An electron in a layer with a Coulomb-like wall potential and a magnetic field: hypervirial bounds

In effective atomic units, H = −½ d²/dz² − 1/z + 0.125(z − 2)² acts in the 1D continuum region 0 < z < 4, with ψ = 0 on both walls. A magnetic field B = 0.5 lies in the plane of the walls, and the momentum along them centres its parabola at z = 2. Use moments of the density to locate E, the lowest level, and its force on the wall at z = R = 4, meaning −∂E/∂R at fixed potential.

Bounds, including intermediate ones, are rounded outwards (lower ones down, upper ones up). Gaps come from the printed numbers.

With z = 4x and e = 32E, u = ψ obeys −u″ + Qu = eu, where Q = −8/x + 16 − 64x + 64x². Let ∫u² dx = 1 and w = u′(1)². For g(0) = 0, the commutator with g∂ + ∂g gives ⟨Dg⟩ = g(1)w, where Dg = ½g‴ + 2(e − Q)g′ − Q′g. So
  g = x: w = 2e + 8⟨1/x⟩ − 32 + 192⟨x⟩ − 256⟨x²⟩
  g = x²: w = 4e⟨x⟩ + 24 − 64⟨x⟩ + 320⟨x²⟩ − 384⟨x³⟩
  g = x³: w = 6e⟨x²⟩ + 3 + 40⟨x⟩ − 96⟨x²⟩ + 448⟨x³⟩ − 512⟨x⁴⟩
  g = x⁴: w = 8e⟨x³⟩ + 12⟨x⟩ + 56⟨x²⟩ − 128⟨x³⟩ + 576⟨x⁴⟩ − 640⟨x⁵⟩
  g = x⁵: w = 10e⟨x⁴⟩ + 30⟨x²⟩ + 72⟨x³⟩ − 160⟨x⁴⟩ + 704⟨x⁵⟩ − 768⟨x⁶⟩
  g = x⁶: w = 12e⟨x⁵⟩ + 60⟨x³⟩ + 88⟨x⁴⟩ − 192⟨x⁵⟩ + 832⟨x⁶⟩ − 896⟨x⁷⟩
  g = x⁷: w = 14e⟨x⁶⟩ + 105⟨x⁴⟩ + 104⟨x⁵⟩ − 224⟨x⁶⟩ + 960⟨x⁷⟩ − 1024⟨x⁸⟩
  g = x⁸: w = 16e⟨x⁷⟩ + 168⟨x⁵⟩ + 120⟨x⁶⟩ − 256⟨x⁷⟩ + 1088⟨x⁸⟩ − 1152⟨x⁹⟩
If Dg > 0 inside and g(1) ≤ 0, the two sides have opposite signs, so no level has that e. Dg is linear in e, so checking two energies excludes all between. The windows below are placed knowing the levels, from local-energy bounds.

The terms 0.5 − ½z + 0.125z² are at least 0. Removing the wall at z = 4 lowers every level, to the Coulomb level n = 1, so E ≥ −1²/(2·1²) = −0.5000. The search therefore starts at e = −16.

g = 4x − 51x² + 187x³ − 358x⁴ + 401x⁵ − 250x⁶ + 67x⁷ has g(1) = 0 and
  x·Dg = e(8x − 204x² + 1122x³ − 2864x⁴ + 4010x⁵ − 3000x⁶ + 938x⁷) + 32 − 791x + 7216x² − 43314x³ + 163056x⁴ − 381077x⁵ + 566392x⁶ − 530976x⁷ + 288320x⁸ − 68608x⁹.
At e = −16 that is 32 − 919x + 10480x² − 61266x³ + 208880x⁴ − 445237x⁵ + 614392x⁶ − 545984x⁷ + 288320x⁸ − 68608x⁹, which stays above 0.57 on 0 < x < 1, coming closest near x = 0.11.
At e = −15 that is 32 − 911x + 10276x² − 60144x³ + 206016x⁴ − 441227x⁵ + 611392x⁶ − 545046x⁷ + 288320x⁸ − 68608x⁹, which stays above 0.098 on 0 < x < 1, coming closest near x = 0.12.
This excludes −16 ≤ e ≤ −15.

g = 8x − 119x² + 476x³ − 1014x⁴ + 1330x⁵ − 1069x⁶ + 472x⁷ − 84x⁸ has g(1) = 0 and
  x·Dg = e(16x − 476x² + 2856x³ − 8112x⁴ + 13300x⁵ − 12828x⁶ + 6608x⁷ − 1344x⁸) + 64 − 1684x + 16024x² − 102708x³ + 420356x⁴ − 1085088x⁵ + 1825504x⁶ − 2026656x⁷ + 1432448x⁸ − 574720x⁹ + 96768x¹⁰.
At e = −15 that is 64 − 1924x + 23164x² − 145548x³ + 542036x⁴ − 1284588x⁵ + 2017924x⁶ − 2125776x⁷ + 1452608x⁸ − 574720x⁹ + 96768x¹⁰, which stays above 0.18 on 0 < x < 1, coming closest near x = 0.61.
At e = −14.5 that is 64 − 1916x + 22926x² − 144120x³ + 537980x⁴ − 1277938x⁵ + 2011510x⁶ − 2122472x⁷ + 1451936x⁸ − 574720x⁹ + 96768x¹⁰, which stays above 0.12 on 0 < x < 1, coming closest near x = 0.33.
This excludes −15 ≤ e ≤ −14.5.

g = x − 27x² + 144x³ − 312x⁴ + 331x⁵ − 173x⁶ + 36x⁷ has g(1) = 0 and
  x·Dg = e(2x − 108x² + 864x³ − 2496x⁴ + 3310x⁵ − 2076x⁶ + 504x⁷) + 8 − 248x + 3936x² − 30262x³ + 128268x⁴ − 317844x⁵ + 469664x⁶ − 406208x⁷ + 189568x⁸ − 36864x⁹.
At e = −3 that is 8 − 254x + 4260x² − 32854x³ + 135756x⁴ − 327774x⁵ + 475892x⁶ − 407720x⁷ + 189568x⁸ − 36864x⁹, which stays above 0.047 on 0 < x < 1, coming closest near x = 0.48.
At e = −1 that is 8 − 250x + 4044x² − 31126x³ + 130764x⁴ − 321154x⁵ + 471740x⁶ − 406712x⁷ + 189568x⁸ − 36864x⁹, which stays above 1.3 on 0 < x < 1, coming closest near x = 0.58.
This excludes −3 ≤ e ≤ −1.

Local-energy bounds show that the lowest level is the only one between e = −14.5 and −3, with the next Δ ≈ 29.7 higher. For each degree of g, linear programs extend chains of excluded windows inwards from those two values until the steps become small, each aimed part of the way to the known level and checked exactly. On what is left, any g with g(1) = 1 puts w between the extremes of Dg.
degree | new windows | e ≥ | e ≤ | gap/Δ | w ≥ | w ≤ | seconds
4 | 0 | −15 | −3 | 0.40 | 0 | 15 | 0.06
6 | 0 | −15 | −3 | 0.40 | 0 | 11 | 0.09
8 | 4 | −14.4 | −6.1 | 0.28 | 1.4 | 7.6 | 0.2
10 | 11 | −13.1 | −9.3 | 0.13 | 2.8 | 5.1 | 0.4
12 | 15 | −12.7 | −10.8 | 0.064 | 3.15 | 4.08 | 0.6
14 | 18 | −12.43 | −11.51 | 0.031 | 3.25 | 3.73 | 0.8
16 | 9 | −12.41 | −11.69 | 0.024 | 3.26 | 3.64 | 0.6
The best of these give −0.388 ≤ E ≤ −0.365, and the force w/(2R³) = w/128 lies between 0.0254 and 0.0285.

The eigenfunction has e ≈ −12.0542, ⟨1/x⟩ ≈ 3.91561, ⟨x⟩ ≈ 0.358076 and ⟨x²⟩ ≈ 0.158290 (uncertified), so the first relation reads w ≈ −24.1084 + 31.3249 − 32.0000 + 68.7506 − 40.5222 ≈ 3.44.